Lower bounds from spin-reflection positivity for the pentadienyl radical in the Hubbard model

The molecule is C₅H₇, with the SMILES [CH2]C=CC=C. Its five carbons, numbered in that order, have one π orbital each, and the four bonds are 1–2–3–4–5. The Hamiltonian is H = −t Σ hᵢⱼ + U Σ nᵢ↑nᵢ↓, where hᵢⱼ = Σσ (c†ᵢσ cⱼσ + h.c.) hops along a bond. Here t = 1 and U = 4, so energies are in units of t.

E(M) is the lowest energy of this finite lattice model with five π electrons and Sᶻ = M, that is, with total spin at least M. We certify these energies and the spin gap.

Bounds are rounded outwards (lower ones down, upper ones up), unless marked ≈. Differences and percentages come from the printed numbers, and errors marked < are rounded up.

Atoms 1, 3 and 5 form one sublattice, against two in the other, and we start from half the difference, M = 1/2. Exchange particles and holes for the down spins, with a sign on one sublattice. A state becomes a 10×10 matrix W, indexed by the occupations a of three up electrons and b of three down holes. H acts as L(W) = TW + WT + D∘W, where T is the spinless hopping, ∘ multiplies entries, and D(a, b) = 12 − 4a·b. The cross term is minus a Gram matrix.

Replacing a Hermitian W by |W| can't raise that term and changes no other, so some lowest state has W₀ ⪰ 0 (Lieb). If W ≻ 0 and L(W) ⪰ eW, then E(1/2) tr(W₀W) = tr(W₀L(W)) ≥ e tr(W₀W). This matrix form of Barta's bound needs only 10×10 factorizations for 100 amplitudes. The Hückel levels are ±1.732, ±1 and 0. W = 1 has L(W) = 2T, so the lowest three give e ≈ 2×(−2.732) = −5.464. The best determinant found gives −1.90332 and a converged Lanczos vector −2.41747. Errors below are measured from the latter, as shares of the correlation energy between the two, 0.51415.

The matrix exp(−βT) is a projected spin-density-wave state, and multiplying its entries by exp(−gD), a Gutzwiller factor, keeps it positive. With tr W² = 1 and δ = 10⁻⁷ added to the diagonal, the largest e and the Rayleigh quotient bracket E(1/2) (a dash is below −100):

β | g = 0 | g = 0.05 | g = 0.1 | g = 0.2 | g = 0.3
0.3 | [−3.19, −1.87] | [−3.5, −1.69] | [−3.8, −1.49] | [−4.3, −1.1] | [−4.6, −0.7]
0.5 | [−6.2, −2.14] | [−2.81, −2.12] | [−3.06, −2.00] | [−3.7, −1.61] | [−4.2, −1.1]
0.7 | [−18, −2.02] | [−6.4, −2.21] | [−2.77, −2.23] | [−3.24, −1.95] | [−3.8, −1.51]
1.5 | [–, −1.2] | [−23, −1.80] | [−8.6, −2.16] | [−3.25, −2.344] | [−3.27, −2.04]
3 | [–, −0.8] | [−31, −1.48] | [−14, −1.93] | [−6.7, −2.29] | [−5.1, −2.12]
10 | [–, −0.7] | [−41, −1.4] | [−20, −1.86] | [−9.8, −2.26] | [−6.5, −2.11]

The best lower bound here, at β = 0.7 and g = 0.1, errs by 69%, and the best upper bound, at β = 1.5 and g = 0.2, by 14%. Lanczos vectors grown from W = 1 needn't be positive, so δ is tuned for their lower bounds.

steps | least eigenvalue of W | δ | E(1/2) ≥ | error | E(1/2) ≤ | error
4 | 0.06 | 0.1 | −2.79 | 72% | −2.279 | 27%
8 | 0.02 | 0.03 | −2.60 | 36% | −2.4139 | 0.69%
12 | 0.02 | 0.001 | −2.430 | 2.4% | −2.41746 | 0.0019%
16 | 0.02 | 10⁻⁴ | −2.41843 | 0.19% | −2.41747 | <0.002%

After 27 Lanczos steps, W's eigenvalues begin 0.864, 0.304, 0.273, 0.193 and 0.171. With δ = 10⁻⁷ it proves −2.41748 ≤ E(1/2) ≤ −2.41747, in <0.01 s. Other sectors go the same way.

M | size of W | free electrons | E(M) ≥ | E(M) ≤ | E(M) − E(M − 1)
1/2 | 10 | −5.464 | −2.4175 | −2.4174 | –
3/2 | 5 | −3.464 | −1.5006 | −1.5005 | [0.9168, 0.9170]
5/2 | 1 | 0.000 | 0.0000 | 0.0000 | [1.5005, 1.5006]

So the ground state is a doublet, and the lowest state of higher spin is 0.9168 to 0.9170 above it, against 2.000 for free electrons.